Exactly solvable pieces for the spin-3/2 Heisenberg model on the doubled face-centred cubic lattice, J = (1, 1/3)

Spins 3/2 sit on the infinite doubled face-centred cubic lattice (two copies, or layers, joined site by site). Its 3D cell has two sites (A1, A2), and A1(1,0,0) is A1 shifted by (1,0,0) cells. Each cell's 13 bonds form two symmetry classes:
class 1, J₁ = 1: A1–A1(1,0,0), A1–A1(0,1,0), A1–A1(0,0,1), A1–A1(1,−1,0), A1–A1(1,0,1), A1–A1(0,1,1), A2–A2(1,0,0), A2–A2(0,1,0), A2–A2(0,0,1), A2–A2(1,−1,0), A2–A2(1,0,1), A2–A2(0,1,1) (in a layer, making separate nets)
class 2, J₂ = 1/3: A1–A2 (rungs, making dimers)
H = Σ J Sᵢ·Sⱼ counts each bond once, with ħ = 1. Bound the ground-state energy per site, e.

Decimal bounds are rounded outwards (lower ones down, upper ones up). Gaps and percentages come from the printed numbers.

Let cₖ be the mean of ⟨S·S⟩ over class k. The classes have 6 and 1/2 bonds per site, so e = 6c₁ + (1/6)c₂. An operator inequality on a small piece, averaged over its symmetry copies, constrains c₁ and c₂ in any state. Minimizing e under such constraints gives a lower bound. A piece's sites are numbered as listed, and a sum of spins shares its letter with its quantum number.

Single bonds allow −15/4 ≤ c₁, c₂ ≤ 9/4, so e ≥ −185/8, with the optimum c = (−15/4, −15/4).

Stars.
(a) On the twelve-arm star {A1, A1(1,0,0), A1(−1,0,0), A1(0,1,0), A1(0,−1,0), A1(0,0,1), A1(0,0,−1), A1(1,−1,0), A1(−1,1,0), A1(1,0,1), A1(−1,0,−1), A1(0,1,1), A1(0,−1,−1)}, K = S₂+…+S₁₃ and T = S₁+K give S₁·K = (1/2)T(T+1) − (1/2)K(K+1) − 15/8, with minimum −57/2 at (K, T) = (18, 33/2) (next −27 at (17, 31/2), then −51/2 at (16, 29/2)). Its twelve bonds of class 1 give 12c₁ ≥ −57/2, which the last optimum's −45 violates.
(b) On the 13-arm star {A1, A2, A1(1,0,0), A1(−1,0,0), A1(0,1,0), A1(0,−1,0), A1(0,0,1), A1(0,0,−1), A1(1,−1,0), A1(−1,1,0), A1(1,0,1), A1(−1,0,−1), A1(0,1,1), A1(0,−1,−1)}, K = S₂+…+S₁₄ and T = S₁+K give S₁·K = (1/2)T(T+1) − (1/2)K(K+1) − 15/8, with minimum −123/4 at (K, T) = (39/2, 18) (next −117/4 at (37/2, 17), then −111/4 at (35/2, 16)). Its twelve class-1 and one class-2 bonds give 12c₁ + c₂ ≥ −123/4, which the last optimum's −195/4 violates.
By (a) and (b), e = (1/3)(12c₁) + (1/6)(12c₁ + c₂) ≥ −19/2 − 41/8 = −117/8, now at c = (−19/8, −9/4).

Simplices.
(c) On the tetrahedron {A1, A1(1,0,0), A1(0,1,0), A1(0,0,−1)}, T = S₁+S₂+S₃+S₄ gives S₁·S₂ + S₁·S₃ + S₁·S₄ + S₂·S₃ + S₂·S₄ + S₃·S₄ = (1/2)T(T+1) − 15/2, with minimum −15/2 at T = 0 (next −13/2 at 1, then −9/2 at 2). Its six bonds of class 1 give 6c₁ ≥ −15/2, which the last optimum's −57/4 violates.
By c₂ ≥ −15/4 and (c), e = (1/6)c₂ + (6c₁) ≥ −5/8 − 15/2 = −65/8, now at c = (−5/4, −15/4).

Complete multipartite pieces.
(d) On the square pyramid {A1(1,0,0), A1, A1(1,1,1), A1(0,1,0), A1(1,0,1)}, K = S₂+S₃, L = S₄+S₅ and T = S₁+K+L give S₁·K + S₁·L + K·L = (1/2)T(T+1) − (1/2)L(L+1) − (1/2)K(K+1) − 15/8, with minimum −27/2 at (K, L, T) = (3, 3, 1/2) (next −12 at (3, 3, 3/2)). Its eight bonds of class 1 give 8c₁ ≥ −27/2, which the last optimum's −10 satisfies.
They gain nothing, as c = (−5/4, −15/4) still satisfies both inequalities kept for these pieces. The other is 2c₁ + 2c₂ ≥ −12, from equal weights on the square {A1, A2(1,0,0), A2, A1(1,0,0)} (opposite corners first).

Pieces with weighted inner bonds.
(e) On the 6-site piece {A1, A1(1,0,0), A1(0,1,0), A1(0,0,−1), A1(1,−1,0), A1(1,0,1)}, K = S₁+S₂, L = S₃+S₄, M = S₅+S₆, N = L+M and T = K+N give 4K·N + 5S₅·S₆ + 5S₃·S₄ + 5S₁·S₂ = 2T(T+1) − 2N(N+1) + (5/2)M(M+1) + (5/2)L(L+1) + (1/2)K(K+1) − 225/4, with minimum −225/4 at (K, L, M, N, T) = (0, 0, 0, 0, 0) and (3, 2, 2, 4, 1) (next −221/4 at (2, 1, 1, 2, 0)). Its eleven bonds of class 1, counted with their weights, give 47c₁ ≥ −225/4, which the last optimum's −235/4 violates.
By c₂ ≥ −15/4 and (e), e = (1/6)c₂ + (6/47)(47c₁) ≥ −5/8 − 675/94 = −2935/376, now at c = (−225/188, −15/4).

Trial states give upper bounds.
Put A2 down and A1 up, reversing with each step along the second or third axis. Then 8 of 12 and 1 of 1 bonds are antiparallel, so c = (−3/4, −9/4) and e ≤ −39/8 = −4.875.
On each antiparallel bond, with i up and j down, now apply exp(−2iθ SˣᵢSʸⱼ), and write s = sin θ, u = cos θ. These gates commute, and a partner of spin S shortens a site's mean spin by u^(2S). Summing 2S over a site's partners gives m = 27. With g = uᵐ⁻¹, a gated bond's ⟨S·S⟩ is multiplied by gᵢgⱼ + s(gᵢ + gⱼ), and any other's by u^(2S) for each partner that its ends don't share:
  c₁ = (3/4)u³⁰ − (3/2)u⁵² − 3su²⁶
  c₂ = −(9/4)u⁵² − (9/2)su²⁶
At s = 0.05, c ≈ (−0.828322, −2.326026) and e ≤ −5.3576.

Each row keeps the pieces above it, except in the last column. Gaps run from the exact fractions above to the −5.3576 of the gated state, relative to its magnitude.
pieces added | inequalities kept for these pieces (the strongest for each left side) | e ≥ | gap | e ≥ from these and single bonds
single bonds | 4 | −23.1250 | 332% | −23.1250
stars | 4 | −14.6250 | 173% | −14.6250
simplices | 1 | −8.1250 | 52% | −8.1250
complete multipartite pieces | 2 | −8.1250 | 52% | −10.7500
pieces with weighted inner bonds | 8 | −7.8059 | 46% | −7.8059
The last column also rests on:
  for complete multipartite pieces, e = (1/6)c₂ + (3/4)(8c₁) ≥ −5/8 − 81/8 = −43/4
Of the inequalities kept in all rows together, nine aren't printed above, as no bound in the table needs them.

So −7.8059 ≤ e ≤ −5.3576. The gated state leaves slack 1.4240 in c₂ ≥ −15/4 and 17.3189 in (e). Multiplied by 1/6 and 6/47, that is 10% and 90% of the gap of 2.4483. With e ≤ −5.3576, single bonds and the lettered inequalities force −1.197 ≤ c₁ ≤ −0.788.